Choosing N-representability conditions beyond P, Q and G: 9 electrons in 8 orbitals of the radical N#C[NH] with its N1–C bond stretched to 2.05 Å

The radical CHN₂ (SMILES N#C[NH], with its heavy atoms numbered from the left), with its N1–C bond stretched from 1.18 to 2.05 Å. It lies in the xy plane. Bond lengths in Å: C–N3 1.23. We keep 9 electrons in 8 localized ROHF/6-31G orbitals of the doublet, and freeze the other 12. Filled in the mean field: 1 = sp(C), 2 = s(N1), 3 = πz(C–N3), 4 = p(N1). Half filled: 5 = pz(N1). Empty: 6 = π*(C–N3), 7 = πz*(C–N3), 8 = p′(N1).

H = Σ h_pq E_pq + ½ Σ (pq|rs)(E_pq E_rs − δ_qr E_ps), where E_pq = a_p†a_q + b_p†b_q, and a and b annihilate up and down electrons. Our bounds are for this finite model, defined by these rounded integrals, with h_pq = h_qp, (pq|rs) = (qp|rs) = (rs|pq) and all others zero. Repulsion integrals under 8 were replaced by their mean field. All energies are in millihartree.
h11 = −3547, h22 = −4342, h33 = −2672, h44 = −3804, h55 = −3860, h66 = −2785, h77 = −2652, h88 = −3916, h12 = −149, h14 = −1, h16 = −54, h18 = −221, h26 = 32, h28 = −186, h35 = −74, h37 = −326, h46 = 139, h57 = 111, h68 = −26
(11|11) = 624, (11|22) = 325, (11|33) = 361, (11|44) = 323, (11|55) = 321, (11|66) = 493, (11|77) = 471, (11|88) = 390, (22|22) = 689, (22|33) = 182, (22|44) = 644, (22|55) = 662, (22|66) = 236, (22|77) = 222, (22|88) = 660, (33|33) = 527, (33|44) = 185, (33|55) = 184, (33|66) = 444, (33|77) = 496, (33|88) = 213, (44|44) = 650, (44|55) = 601, (44|66) = 241, (44|77) = 224, (44|88) = 604, (55|55) = 687, (55|66) = 235, (55|77) = 224, (55|88) = 620, (66|66) = 545, (66|77) = 494, (66|88) = 282, (77|77) = 539, (77|88) = 267, (88|88) = 698
(12|12) = 12, (13|13) = 24, (16|16) = 70, (17|17) = 64, (18|18) = 67, (24|24) = 131, (25|25) = 136, (28|28) = 127, (36|36) = 13, (37|37) = 147, (45|45) = 33, (46|46) = 15, (48|48) = 32, (58|58) = 34, (67|67) = 22, (68|68) = 9, (78|78) = 8
(11|12) = 10, (11|16) = 14, (11|18) = −89, (11|28) = 62, (11|35) = 9, (11|37) = 121, (11|46) = 24, (11|57) = 9, (22|16) = 8, (22|18) = 104, (22|26) = −8, (22|28) = −9, (22|35) = 15, (22|37) = 38, (22|46) = −65, (22|57) = −45, (33|18) = −58, (33|28) = 27, (33|35) = −16, (33|37) = −69, (33|46) = 28, (33|57) = 23, (44|12) = 9, (44|16) = 8, (44|18) = 88, (44|26) = −8, (44|28) = 10, (44|35) = 14, (44|37) = 38, (44|46) = −64, (44|57) = −39, (55|12) = 9, (55|16) = 8, (55|18) = 94, (55|26) = −8, (55|28) = 10, (55|35) = 16, (55|37) = 38, (55|46) = −58, (55|57) = −47, (66|18) = −85, (66|28) = 38, (66|37) = 39, (66|46) = 35, (66|57) = 16, (77|18) = −82, (77|28) = 36, (77|37) = 18, (77|46) = 31, (77|57) = 21, (88|12) = 12, (88|16) = 10, (88|18) = 92, (88|28) = 22, (88|35) = 15, (88|37) = 53, (88|46) = −52, (88|57) = −38, (88|68) = −8
(12|28) = 36, (13|17) = 38, (13|78) = −13, (14|16) = 14, (14|48) = 10, (15|17) = 8, (15|58) = 10, (16|24) = 10, (16|68) = −24, (17|25) = 10, (17|38) = −12, (17|78) = −22, (18|37) = −27, (18|46) = −25, (18|57) = −15, (24|26) = −21, (24|48) = 8, (25|27) = −14, (25|58) = 8, (28|37) = 11, (35|37) = 13, (46|57) = 8

How cheaply can we bound the energy E of the lowest doublet to within 20? The variational 2-RDM (two-electron reduced density matrix) lower bound, or bootstrap, is a semidefinite program. Its unknowns are the one- and two-body moments (expectation values), and it minimizes ⟨H⟩ under conditions that the true state meets. The moments that it finds, the minimizer, need not be those of any state. They can be taken real, and averaged over spin rotations and the changes of orbitals' signs that leave H unchanged. For an open shell, averaging over rotations makes the program smaller but the bound weaker. We start with the sum rules ⟨N⟩ = 9, ⟨E_pq N⟩ = 9⟨E_pq⟩ and ⟨S²⟩ = ¾, and with ⟨O†O⟩ ≥ 0 for every O that removes two electrons (the P condition), adds two (Q) or moves one (G). At each step we try further conditions, going on to larger ones, up to a limit, if none gains much. We shortlist them by their results, and from that list keep the cheapest that meets the target, or else the cheapest that gains at least half as much as the best.

For orbital 1, say, α1 = a1†a1, β1 = b1†b1, α1′ = 1 − α1, n1 = E11, m1 = 2 − n1, q1 = n1 − 1, S1 is its spin, and z1, s1 and d1 project on zero, single and double occupation. A configuration lists the number of electrons in each orbital. The upper bound comes from a truncated configuration-interaction (CI) trial state, here CI in the configurations 22221000, 12211101, 22021020, 22211100, 22201002, 20221002, 12221001, 12121011, 02221200, 22211001, 12111111 and 02221002, at −19044.12. Its main configurations, with their weights rounded down, are 22221000 91.5%, 22021020 2.6%, 12211101 2.2%, 22211100 0.89%, 20221002 0.75%, 22201002 0.62%. We build several such states with the help of full CI, which is affordable here, and pick one with a small error. Full CI also guides the search, by showing how much is left to gain. Numbers are computed in floating point unless they are called proved. Proved bounds are rounded outwards. Unproved energies and gains can be off by 1 in their last digit, as we round them so that they add up. Working uses the printed numbers, an expectation value given without working uses the unrounded moments, and a 0 may be a small number rounded.

Step 1. P, Q and G give −19101.23, which leaves a gap of 57.11. We show a few of the moments, rounded, in units of 10⁻³. We mostly pick ones that differ a lot from the trial state's, or that a test below depends on.
moment | meaning | trial state | minimizer
d7 | πz*(C–N3) doubly occupied | 26 | 52
m4 | holes in p(N1) | 45 | 507
n8 | electrons in p′(N1) | 61 | 349
m3n7 | holes in πz(C–N3) times electrons in πz*(C–N3) | 108 | 219
S5·S7 | spin correlation of pz(N1) and πz*(C–N3) | 0 | −97
E81 | an electron from sp(C) to p′(N1) | 75 | 209
E73² | a pair from πz(C–N3) to πz*(C–N3) | −310 | −401
Against the trial state, the minimizer changes the terms of H that move no electrons by +77.3. Among the others, it saves most on moving an electron from sp(C) to p′(N1) (−36.0), then a pair from πz(C–N3) to πz*(C–N3) (−13.3).

Erdahl's T1 condition is ⟨O†O + OO†⟩ ≥ 0 for any sum O of products of three annihilators. The three-body terms cancel. T2 is like T1, but for products of a creator followed by two annihilators. The negative eigenvalues of the whole T1 matrix, over spin orbitals, add up to −2219 in those units, with most weight on products of the orbitals 357 (8%), 178 (7%), 146 (6%) and 346 (6%). Those of T2 add up to −8301, led by 7†57 (3%), 3†18 (2%), 1†18 (2%) and 5†16 (2%).

To find the numbered tests, we scan thousands of simple inequalities at the minimizer, and pick a few that it breaks, favouring short ones with a large estimated gain.

(1) X = α5 + α7 − β7 takes integer values, so X(X − 1) ≥ 0.
⟨½X(X − 1)⟩ = ⟨β7 + α5α7 − α5β7 − α7β7⟩ = 74 + 4 − 69 − 52 = −43, which is impossible. The trial state gives 1.5.

(2) This tests the spins and occupations of πz(C–N3), pz(N1) and πz*(C–N3) with the T1 operators u = a3a5b7 and v = a3b5a7, writing (u,v) for ⟨u†v + vu†⟩.
(u,u) = ⟨α3α5β7 + α3′α5′β7′⟩ = ⟨α3′ − α3′α5 − α3′β7 + α5β7⟩ = 57 − 39 − 54 + 69 = 33
(v,v) = ⟨α3β5α7 + α3′β5′α7′⟩ = ⟨α3′ − α3′β5 − α3′α7 + β5α7⟩ = 57 − 28 − 56 + 69 = 42
(u,v) = ⟨−a5†b7†b5a7⟩ = −65
For O = u + v, (O,O) = 33 + 42 + 2(−65) = −55, which is impossible. The trial state gives 1.5.

(3) The spin of πz*(C–N3) can't pair fully with pz(N1) and p′(N1) at once. They have spin j ≤ 1, and its product with a spin ½ is at least −(j + 1)/2. So S7·(S5 + S8) ≥ −s7.
⟨s7 + S5·S7 + S7·S8⟩ = 45 + (−97) + (−42) = −94, which is impossible. The trial state gives 0.8.

T2′ extends T2 by letting each of its two squares add its own single annihilators, on any of the same orbitals, to O. Braces limit O to some orbitals. Three sets in braces give the orbitals for each of O's three factors. Doublet or quartet limits O to that spin. We can ask that a few orbitals have a positive reduced density matrix, with only the electron numbers and spins that the other orbitals can complete. Its higher moments are new unknowns, shared with any other condition on those orbitals.
A condition's cost is its number of Lagrange multipliers: one for an equation or inequality, and r(r + 1)/2 for each spin block with r rows, which makes 6304 for P, Q and G. Its least eigenvalue is that of its matrix at the current minimizer, in the moments' units, with a row for each distinct product of operators. Its gain is the rise in the bound when we add it and solve again. A density matrix has a row for each allowed state. Higher moments are chosen to make the least eigenvalue as large as possible, even where kept conditions share them.
To search for good orbitals for a type of condition, we estimate the gains of many choices, solve with up to three of the most promising, and list the best. Other candidates may just take the orbitals of a numbered test. In all we solve with 14 conditions, and list 9.
condition | cost | least eigenvalue | gain
T1 on {3}{5}{7} | 4 | −34 | 2.64
density matrix of {5,7} | 15 | −11 | 1.60
density matrix of {3,5,7} | 105 | −2.9 | 3.09
density matrix of {5,7,8} | 105 | −3.5 | 3.20
T2′ on {1,3,5,8}†{7}{1,3} | 387 | −24 | 3.10
T2 on {1,3,7} | 423 | −26 | 3.79
doublet T2 on {1,3,7,8}†{1,3}{1,7,8} | 990 | −34 | 6.42
T2 on {1,4,5,6,7,8}†{3,5}{3,7} | 1074 | −45 | 7.65
T1 on {1,3}{3,5,6}{3,4,6,7,8} | 1271 | −34 | 10.10
We keep doublet T2 on {1,3,7,8}†{1,3}{1,7,8}, and the gap falls to 50.69.

Step 2.
moment | meaning | trial state | minimizer
m4 | holes in p(N1) | 45 | 473
n8 | electrons in p′(N1) | 61 | 323
z1 | sp(C) empty | 6 | 36
S5·S7 | spin correlation of pz(N1) and πz*(C–N3) | 0 | −82
E81 | an electron from sp(C) to p′(N1) | 75 | 204

The negative eigenvalues of T1 add up to −1725, led by 357 (10%), 146 (7%), 367 (5%) and 168 (4%). Those of T2 add up to −6492, led by 7†57 (3%), 5†16 (2%), 8†16 (2%) and 4†37 (2%).

(4) W = 2 S5·S7 − 3 S6·S7 vanishes unless πz*(C–N3) has an unpaired electron. If only orbital 5 has one too, W ≥ −3/2, and if only 6 has, W ≥ −¾. If both have, W is −¼ in the quartet and ¼ ± ½√19 in the doublets. So, rounding down, W ≥ −2 s7.
⟨2 s7 + 2 S5·S7 − 3 S6·S7⟩ = 2(45) + 2(−82) − 3(16) = −122, which is impossible. The trial state gives 6.

(5) While sp(C) holds one electron, the other orbitals have spin 0 or 1, to make ½ in all. Then S1·S = ½(S² + S1² − (S − S1)²) is ¾ or −¼. So S1·S ≥ −¼ s1.
⟨S1·S⟩ = ⟨¾ s1 + S1·S2 + S1·S3 + S1·S4 + S1·S5 + S1·S6 + S1·S7 + S1·S8⟩ = ¾(71) + 0 + (−7) + (−44) + (−42) + 17 + 1 + (−55) ≈ −77
⟨¼ s1 + S1·S⟩ = ¼(71) + (−77) ≈ −59, which is impossible. The trial state gives 3.4.

(6) X = α5 + α7 − α3′ takes integer values, so X(X − 1) ≥ 0.
⟨½X(X − 1)⟩ = ⟨α3′ − α3′α5 − α3′α7 + α5α7⟩ = 60 − 47 − 49 + 3 = −33, which is impossible. The trial state gives 0.6.

We solve with 23 conditions, and list 12. From a long list like this one we also drop some at random, but never the best of all.
condition | cost | least eigenvalue | gain
(5) alone | 1 | – | 1.13
(4) alone | 1 | – | 0.91
(6) alone | 1 | – | 1.49
(5) for every choice of orbitals | 8 | – | 4.35
density matrix of {5,6,7} | 105 | −2.6 | 1.56
T2 on {1,7,8}†{3,5}{3,7} | 276 | −34 | 2.75
T2 on {3,5,7} | 423 | −35 | 1.34
T1 on {1,3}{3,5,6}{3,4,6,7,8} | 1271 | −34 | 5.72
doublet T2 on {3,5,7}†{1,4,6}{1,7,8} | 1326 | −31 | 2.91
density matrices of {1,4,6,8} and {1,5,7,8} | 1888 | −0.67 | 11.29
T1 on {1,3,5,6,7,8} | 2695 | −34 | 7.73
quartet T2 on {1,5,6,7,8}†{1,5,6,7,8}{4,5,6,7,8} | 2850 | −38 | 6.87
We keep T1 on {1,3}{3,5,6}{3,4,6,7,8}, and the gap falls to 44.97.

Step 3.
moment | meaning | trial state | minimizer
m4 | holes in p(N1) | 45 | 405
n8 | electrons in p′(N1) | 61 | 275
q5 | excess electrons in pz(N1) | 0 | 114
S5·S6 | spin correlation of pz(N1) and π*(C–N3) | −5 | −80
E81 | an electron from sp(C) to p′(N1) | 75 | 214

The negative eigenvalues of T1 add up to −1002, led by 156 (6%), 178 (5%), 458 (5%) and 347 (5%). Those of T2 add up to −4633, led by 1†18 (3%), 5†16 (3%), 8†16 (2%) and 1†15 (2%).

(7) Let T = S1 + S6, the spin of sp(C) and π*(C–N3), and R = S − T. They must couple to spin ½, so T·S = ½(S² + T² − R²) is 0 if T² = 0, and otherwise has these ranges: T² = ¾, −¼ to ¾; T² = 2, −½ to 1. So T² + 3 T·S ≥ 0.
⟨T²⟩ = ⟨¾ s1 + ¾ s6 + 2 S1·S6⟩ = ¾(82) + ¾(149) + 2(17) ≈ 207
⟨T·R⟩ = ⟨S1·S2 + S1·S3 + S1·S4 + S1·S5 + S1·S7 + S1·S8 + S2·S6 + S3·S6 + S4·S6 + S5·S6 + S6·S7 + S6·S8⟩ = −1 + (−10) + (−34) + (−62) + 1 + (−58) + (−3) + (−2) + (−96) + (−80) + 4 + (−35) = −376
With T·S = T² + T·R, ⟨T² + 3 T·S⟩ = ⟨4 T² + 3 T·R⟩ = 4(207) + 3(−376) = −300, which is impossible. The trial state gives 30.

(8) An orbital that is empty or doubly occupied acts as a spin ½ (Anderson's pseudospin), which adding a pair flips. W = ¼[(n1 − 1)(n5 − 1) + (E15² + E51²)] is a product of the pseudospins of sp(C) and pz(N1). It is ¼ or −¾ if neither is singly occupied, and otherwise 0. So W ≤ ¼(1 − s5).
⟨¼(1 − s5) − W⟩ = ⟨¼ − ¼ q5 − ¼ s5 + ¼ m1q5 − ½ E51²⟩ = 250 − ¼(114) − ¼(874) + ¼(−13) − ½(15) = −7.75, which is impossible. The trial state gives 0.

We solve with 11 conditions, and list 8.
condition | cost | least eigenvalue | gain
(7) alone | 1 | – | 1.72
(8) alone | 1 | – | 0.16
(7) for every choice of orbitals | 28 | – | 3.96
(8) for every choice of orbitals | 56 | – | 0.21
T1 on {4,6}{3,5,7}{1,3,5,8} | 991 | −21 | 2.35
density matrices of {1,4,6,8} and {1,5,7,8} | 1888 | −0.62 | 8.06
T2′ on {1,5,6,8}†{1,6}{1,4,5,6,8} | 3181 | −20 | 2.63
doublet T2 on {1,5,6,8}†{1,4,5}{1,4,5,6,8} | 3570 | −24 | 1.52
We keep the density matrices of {1,4,6,8} and {1,5,7,8}, and the gap falls to 36.91.

Step 4.
moment | meaning | trial state | minimizer
m4 | holes in p(N1) | 45 | 333
n8 | electrons in p′(N1) | 61 | 237
S2·S4 | spin correlation of s(N1) and p(N1) | 0 | 4
S5·S6 | spin correlation of pz(N1) and π*(C–N3) | −5 | −69
E81 | an electron from sp(C) to p′(N1) | 75 | 196
Against the trial state, the minimizer changes the terms of H that move no electrons by +74.4. Among the others, it saves most on moving an electron from sp(C) to p′(N1) (−28.6), then an electron from p(N1) to π*(C–N3) (−9.7), then a pair from sp(C) to πz*(C–N3) (−9.3).

The negative eigenvalues of T1 add up to −596, led by 347 (9%), 156 (5%), 357 (5%) and 356 (5%). Those of T2 add up to −2861, led by 7†47 (3%), 4†37 (3%), 7†37 (2%) and 3†18 (2%).

(9) The spin of π*(C–N3) can't pair fully with p(N1) and pz(N1) at once. They have spin j ≤ 1. So S6·(S4 + S5) ≥ −s6.
⟨s6 + S4·S6 + S5·S6⟩ = 134 + (−83) + (−69) = −18, which is impossible. The trial state gives 5.2.

(10) The spin of p(N1) can couple to s(N1) only while that holds one electron, and S2·S4 is −¾ in a singlet and ¼ in a triplet. So S2·S4 ≤ ¼ s2.
⟨¼ s2 − S2·S4⟩ = ¼(4) − 4 = −3, which is impossible. The trial state gives 0.

We solve with 21 conditions, and list 12.
condition | cost | least eigenvalue | gain
density matrix of {2,4} | 15 | −1.7 | 0.24
(7) for every choice of orbitals | 28 | – | 1.65
(10) for every choice of orbitals | 56 | – | 0.51
density matrix of {4,5,6} | 105 | −0.72 | 0.50
(9) for every choice of orbitals | 168 | – | 0.31
density matrix of {1,3,7,8} | 944 | −0.30 | 4.47
T1 on {1,2,3,5,6,7,8} | 6958 | −12 | 2.08
quartet T2 on {1,3,4,6,7,8}†{1,4,5,6,7,8}{3,4,5,6,7,8} | 8001 | −23 | 3.31
quartet T2 on {1,2,3,4,5,7,8}†{1,2,5,7,8}{2,3,4,5,6,7,8} | 15400 | −22 | 5.65
all of T1 | 15792 | −18 | 5.03
quartet T2 | 25200 | −24 | 7.19
T2 on {1,2,3,4,7,8}†{2,5,8}{1,3,4,5,6,7,8} | 31992 | −10 | 3.77
We keep the density matrix of {1,3,7,8}, and the gap falls to 32.44.

Step 5.
moment | meaning | trial state | minimizer
m4 | holes in p(N1) | 45 | 323
n8 | electrons in p′(N1) | 61 | 237
m3m4 | holes in πz(C–N3) times holes in p(N1) | 1 | 67
m3n7 | holes in πz(C–N3) times electrons in πz*(C–N3) | 108 | 169
E81 | an electron from sp(C) to p′(N1) | 75 | 192

The negative eigenvalues of T2 add up to −1998, led by 4†37 (4%), 6†56 (3%), 7†47 (3%) and 5†37 (2%).

(11) This tests the amplitude for moving two electrons from p(N1) and πz*(C–N3) to pz(N1) and π*(C–N3) with the T1 operators u = a3a4a7 and v = a3a5a6.
(u,u) = ⟨α3α4α7 + α3′α4′α7′⟩ = ⟨α7 + α3′α4′ − α3′α7 − α4′α7⟩ = 57 + 9 − 44 − 21 = 1
(v,v) = ⟨α3α5α6 + α3′α5′α6′⟩ = ⟨α3′ − α3′α5 − α3′α6 + α5α6⟩ = 51 − 31 − 18 + 21 = 23
(u,v) = ⟨a5†a6†a7a4⟩ = −20
For O = 2u + v, (O,O) = 4(1) + 23 + 4(−20) = −53, which is impossible. The trial state gives 24.8. Mixing in 53/77.8 ≈ 68% of the trial state would repair it, so alone it can close at most that much of the gap.

(12) X = β4′ + α7 − α3′ takes integer values, so X(X − 1) ≥ 0.
⟨½X(X − 1)⟩ = ⟨α3′ − α3′β4′ − α3′α7 + β4′α7⟩ = 51 − 24 − 44 + 4 = −13, which is impossible. The trial state gives 0.6.

condition | cost | least eigenvalue | gain
(11) alone | 1 | – | 0.20
(12) alone | 1 | – | 0.37
(11) with any coefficients | 3 | −11 | 0.20
density matrix of {3,4,7} | 105 | −0.86 | 0.39
T2′ on {1,2,3,5,6,7,8}†{1,3,4,6}{1,3,4,5,7,8} | 49906 | −28 | 5.52
doublet T2 on {1,3,4,5,6,7,8}†{1,3,4,6,7,8}{3,4,5,6,7,8} | 54285 | −20 | 3.04
T2 on {1,2,3,5,6,7,8}†{3,4,5,6,8}{1,3,4,5,6,7} | 57456 | −17 | 2.32
We keep T2′ on {1,2,3,5,6,7,8}†{1,3,4,6}{1,3,4,5,7,8}, and the gap falls to 26.92.

Step 6. The unit is now 10⁻⁴.
moment | meaning | trial state | minimizer
m4 | holes in p(N1) | 455 | 2554
s5 | pz(N1) singly occupied | 10000 | 9166
z2 | s(N1) empty | 76 | 115
S2·S5 | spin correlation of s(N1) and pz(N1) | 0 | 44
E81 | an electron from sp(C) to p′(N1) | 749 | 1716

The negative eigenvalues of T1 add up to −717, led by 557 (12%), 446 (11%), 188 (10%) and 278 (10%). Those of T2 add up to −3773, led by 2†25 (6%), 1†28 (5%), 6†56 (5%) and 2†12 (5%).

(13) The spin of pz(N1) can couple to s(N1) only while that holds one electron. So S2·S5 ≤ ¼ s2.
⟨¼ s2 − S2·S5⟩ = ¼(40) − 44 = −34, which is impossible. The trial state gives 0.

condition | cost | least eigenvalue | gain
(13) alone | 1 | – | 0.28
(13) for every choice of orbitals | 56 | – | 0.56
all of T1 | 15792 | −66 | 0.84
T2 on {2,4,5,6,7,8}†{2,4,5}{1,4,5,6,7,8} | 22623 | −73 | 1.33
doublet T2 on {1,3,4,5,6,7,8}†{1,3,4,6,7,8}{3,4,5,6,7,8} | 54285 | −31 | 0.25
T2′ on {1,2,5,6,7}†{1,2,3,4,5,8}{1,2,3,5,6,7,8} | 57696 | −106 | 3.06
The last addition has cut the gain of doublet T2 on {1,3,4,5,6,7,8}†{1,3,4,6,7,8}{3,4,5,6,7,8} from 3.04 to 0.25. We keep T2′ on {1,2,5,6,7}†{1,2,3,4,5,8}{1,2,3,5,6,7,8}, and the gap falls to 23.86.

In one more step we solve with 4 conditions, but the one that we would keep narrows the gap by only 4%. We stop without it.

These six additions cost 112695, and fall short of the target. Leaving out each addition in turn would lose 0.00, 0.46, 1.33, 1.19, 3.17 and 3.06. For comparison, P, Q and G would leave 35.45 with all of T1 at a cost of 15792, or 17.25 with all of T2′ at a cost of 164856.

For the member of the multiplet with Sz = S, which S₊ annihilates, instead of the average over rotations, P, Q and G alone would cost 18200 and leave an energy gap of 42.93.

For the conditions that we kept, the Lagrange multipliers write H as a constant plus terms with nonnegative expectation values (a sum-of-squares certificate, too long to print). Rounding them and the trial state, checking in exact arithmetic and rounding the result outwards proves −19067.98 ≤ E ≤ −19044.11.
Evaluating the certificate in the trial state shows where the remaining gap is, rounded so as to add up: 0.53 in P, 3.82 in Q, 5.40 in G, 0.48 in T1 on {1,3}{3,5,6}{3,4,6,7,8}, 1.37 in the density matrices of {1,4,6,8} and {1,5,7,8}, 2.67 in the density matrix of {1,3,7,8}, 5.85 in T2′ on {1,2,3,5,6,7,8}†{1,3,4,6}{1,3,4,5,7,8} and 3.74 in T2′ on {1,2,5,6,7}†{1,2,3,4,5,8}{1,2,3,5,6,7,8}. The other condition has under 0.01. Full CI gives −19056.72, so 12.60 of the gap is the trial state's own error.